Building the Kantorovich potential of five dipoles on 11 sites of a triangular lattice

A finite lattice model has five dipoles, at most one per site. Along two unit vectors at 60°, the sites are A (4,0), B (3,1), C (4,1), D (5,1), E (2,2), F (3,2), G (2,3), H (3,3), J (2,4), K (3,4), L (0,5):

     A
    B C D
   E F
    G H
     J K
  L

The dipolar pair energy 216/r³ is rounded to w = 216, 42, 27, 12, 8, 5, 5, 3, 2 at squared distances r² = 1, 3, 4, 7, 9, 12, 13, 16, 21. The mean occupations are ρ = A 0.3, B 0.3, C 0.2, D 0.6, E 0.7, F 0.4, G 0.7, H 0.4, J 0.7, K 0.5, L 0.2. A plan is a mixture of configurations (lists of occupied sites) with these means, and V is the least mean repulsion of any plan. No quantum state with these occupations has less.

The pair energies are
    B   C   D   E   F   G   H   J   K  L
A 216 216  42  27  42  12  12   5   5  2
B     216  27 216 216  42  27  12   8  5
C         216  42 216  27  42  12  12  3
D              12  42  12  27   8  12  2
E                 216 216  42  27  12 12
F                     216 216  42  27  8
G                         216 216  42 27
H                             216 216 12
J                                 216 42
K                                     12

Given any potential u on the sites, call a configuration's repulsion minus its sum of u its net energy. If c is the lowest of the 462 net energies, averaging gives V ≥ c + Σ u_i ρ_i. Start from the potential of ρ less the one unit of charge nearest the site (its own first), rounded: u = A 72, B 264, C 253, D 69, E 305, F 450, G 466, H 435, J 337, K 194, L 43. The lowest is CEHJL, with c = 450 − 253 − 305 − 435 − 337 − 43 = −923, so V ≥ −923 + 1428 = 505.

If every lowest configuration has at most k dipoles in a set S, but ρ(S) > k, raising u on S by δ gains δ(ρ(S) − k), until a fuller configuration ties. Each step scans many sets for an S with a large gain. It lists the configurations that are lowest, then one that ties with them soonest and its present net energy. A site written twice counts double, and is raised by 2δ.
1. S = ABCDEFGHJK has ρ = 4.8 but gets 4 from CEHJL. ADEHJ has 5 there, at 418 − 72 − 69 − 305 − 435 − 337 = −800, so δ = 123. Now u = (195, 387, 376, 192, 428, 573, 589, 558, 460, 317, 43), c = −1415, V ≥ 603.4.
2. S = ABEGJKL has ρ = 3.4 but gets 3 from ADEHJ, CEHJL. AEFJK has 4 there, at 619 − 195 − 428 − 573 − 460 − 317 = −1354, so δ = 61. Now u = (256, 448, 376, 192, 489, 573, 650, 558, 521, 378, 104), c = −1598, V ≥ 627.8.
3. S = DEFGHJKL has ρ = 4.2 but gets 4 from ADEHJ, AEFJK, CEHJL. DEFJK has 5 there, at 614 − 192 − 489 − 573 − 521 − 378 = −1539, so δ = 59. Now u = (256, 448, 376, 251, 548, 632, 709, 617, 580, 437, 163), c = −1834, V ≥ 639.6.
4. S = FGHJ has ρ = 2.2 but gets 2 from ADEHJ, AEFJK, CEHJL, DEFJK. BDGHJ has 3 there, at 803 − 448 − 251 − 709 − 617 − 580 = −1802, so δ = 32. Now u = (256, 448, 376, 251, 548, 664, 741, 649, 612, 437, 163), c = −1898, V ≥ 646.
5. S = DEGL has ρ = 2.2 but gets at most 2 from ADEHJ, AEFJK, BDGHJ, CEHJL, DEFJK. CEGKL has 3 there, at 405 − 376 − 548 − 741 − 437 − 163 = −1860, so δ = 38. Now u = (256, 448, 376, 289, 586, 664, 779, 649, 612, 437, 201), c = −1974, V ≥ 653.6.
6. S = ABEFGHJKL has ρ = 4.2 but gets 4 from ADEHJ, BDGHJ, CEGKL, CEHJL, DEFJK. AFGKL has 5 there, at 393 − 256 − 664 − 779 − 437 − 201 = −1944, so δ = 30. Now u = (286, 478, 376, 289, 616, 694, 809, 679, 642, 467, 231), c = −2094, V ≥ 659.6.
7. S = EFGH has ρ = 2.2 but gets 2 from ADEHJ, AFGKL, BDGHJ, CEGKL, CEHJL, DEFJK. CEGHK has 3 there, at 867 − 376 − 616 − 809 − 679 − 467 = −2080, so δ = 14. Now u = (286, 478, 376, 289, 630, 708, 823, 693, 642, 467, 231), c = −2122, V ≥ 662.4.
8. S = ABCEFGJ has ρ = 3.3 but gets 3 from ADEHJ, AFGKL, BDGHJ, CEGHK, CEGKL, CEHJL, DEFJK. CEGJK has 4 there, at 822 − 376 − 630 − 823 − 642 − 467 = −2116, so δ = 6. Now u = (292, 484, 382, 289, 636, 714, 829, 693, 648, 467, 231), c = −2140, V ≥ 664.2.
9. S = ABCDEFGJL has ρ = 4.1 but gets at most 4 from ADEHJ, AFGKL, BDGHJ, CEGHK, CEGJK, CEGKL, CEHJL, DEFJK. ADFGJ has 5 there, at 637 − 292 − 289 − 714 − 829 − 648 = −2135, so δ = 5. Now u = (297, 489, 387, 294, 641, 719, 834, 693, 653, 467, 236), c = −2160, V ≥ 664.7.
10. S = EFGH has ρ = 2.2 but gets 2 from ADEHJ, ADFGJ, AFGKL, BDGHJ, CEGJK, CEGKL, CEHJL, DEFJK. AEFHJ has 3 there, at 845 − 297 − 641 − 719 − 693 − 653 = −2158, so δ = 2. Now u = (297, 489, 387, 294, 643, 721, 836, 695, 653, 467, 236), c = −2164, V ≥ 665.1.
11. S = BEFG has ρ = 2.1 but gets at most 2 from ADEHJ, ADFGJ, AEFHJ, AFGKL, BDGHJ, CEGJK, CEGKL, CEHJL, DEFJK. BDFGK has 3 there, at 644 − 489 − 294 − 721 − 836 − 467 = −2163, so δ = 1. Now u = (297, 490, 387, 294, 644, 722, 837, 695, 653, 467, 236), c = −2166, V ≥ 665.2.
12. S = ADEGHK has ρ = 3.2 but gets 3 from ADFGJ, AEFHJ, AFGKL, BDFGK, BDGHJ, CEGJK, CEGKL, DEFJK. ADEHJ has 4 there, at 418 − 297 − 294 − 644 − 695 − 653 = −2165, so δ = 1. Now u = (298, 490, 387, 295, 645, 722, 838, 696, 653, 468, 236), c = −2169, V ≥ 665.4.
13. S = ABDEEFGGHJJKLL has ρ = 7.1 but gets at most 7 from ADEHJ, ADFGJ, ADFGK, AEFHJ, AFGKL, BDFGK, BDGHJ, CEGJK, CEGKL, DEFJK. ADEGJ has 8 there, at 577 − 298 − 295 − 645 − 838 − 653 = −2152, so δ = 17. Now u = (315, 507, 387, 312, 679, 739, 872, 713, 687, 485, 270), c = −2288, V ≥ 667.1.
14. S = ABCDEFGHK has ρ = 4.1 but gets 4 from ADEGJ, ADEHJ, ADFGJ, AEFHJ, AFGKL, BDGHJ, CEGJK, CEGKL, DEFJK. DEFGK has 5 there, at 807 − 312 − 679 − 739 − 872 − 485 = −2280, so δ = 8. Now u = (323, 515, 395, 320, 687, 747, 880, 721, 687, 493, 270), c = −2320, V ≥ 667.9.
15. S = ABBEK has ρ = 2.1 but gets at most 2 from ADEGJ, ADEHJ, ADFGJ, AEFHJ, AFGKL, BDGHJ, CEGJK, CEGKL, DEFGK, DEFJK. AEFJK has 3 there, at 619 − 323 − 687 − 747 − 687 − 493 = −2318, so δ = 2. Now u = (325, 519, 395, 320, 689, 747, 880, 721, 687, 495, 270), c = −2324, V ≥ 668.1.

The lowest configurations can now be mixed into ρ, and such a plan attains the bound:
probability | configuration | repulsion | sum of u
0.3 | BDGHJ | 27 + 42 + 27 + 12 + 12 + 27 + 8 + 216 + 216 + 216 = 803 | 3127
0.2 | CEGKL | 42 + 27 + 12 + 3 + 216 + 12 + 12 + 42 + 27 + 12 = 405 | 2729
0.1 | ADEGJ | 42 + 27 + 12 + 5 + 12 + 12 + 8 + 216 + 27 + 216 = 577 | 2901
0.1 | AEFHJ | 27 + 42 + 12 + 5 + 216 + 42 + 27 + 216 + 42 + 216 = 845 | 3169
0.1 | AEFJK | 27 + 42 + 5 + 5 + 216 + 27 + 12 + 42 + 27 + 216 = 619 | 2943
0.1 | DEFGK | 12 + 42 + 12 + 12 + 216 + 216 + 12 + 216 + 27 + 42 = 807 | 3131
0.1 | DEFJK | 12 + 42 + 8 + 12 + 216 + 27 + 12 + 42 + 27 + 216 = 614 | 2938
Hence V = 0.3·803 + 0.2·405 + 0.1·577 + 0.1·845 + 0.1·619 + 0.1·807 + 0.1·614 = 668.1, which is 268.84 below the mean field, Σ_{i<j} w_ij ρ_i ρ_j = 936.94. Relative to that 268.84, the gap was 61% initially, 8.2% after step 4, 1.5% after step 8, 1.0% after step 12 and 0.074% after step 14.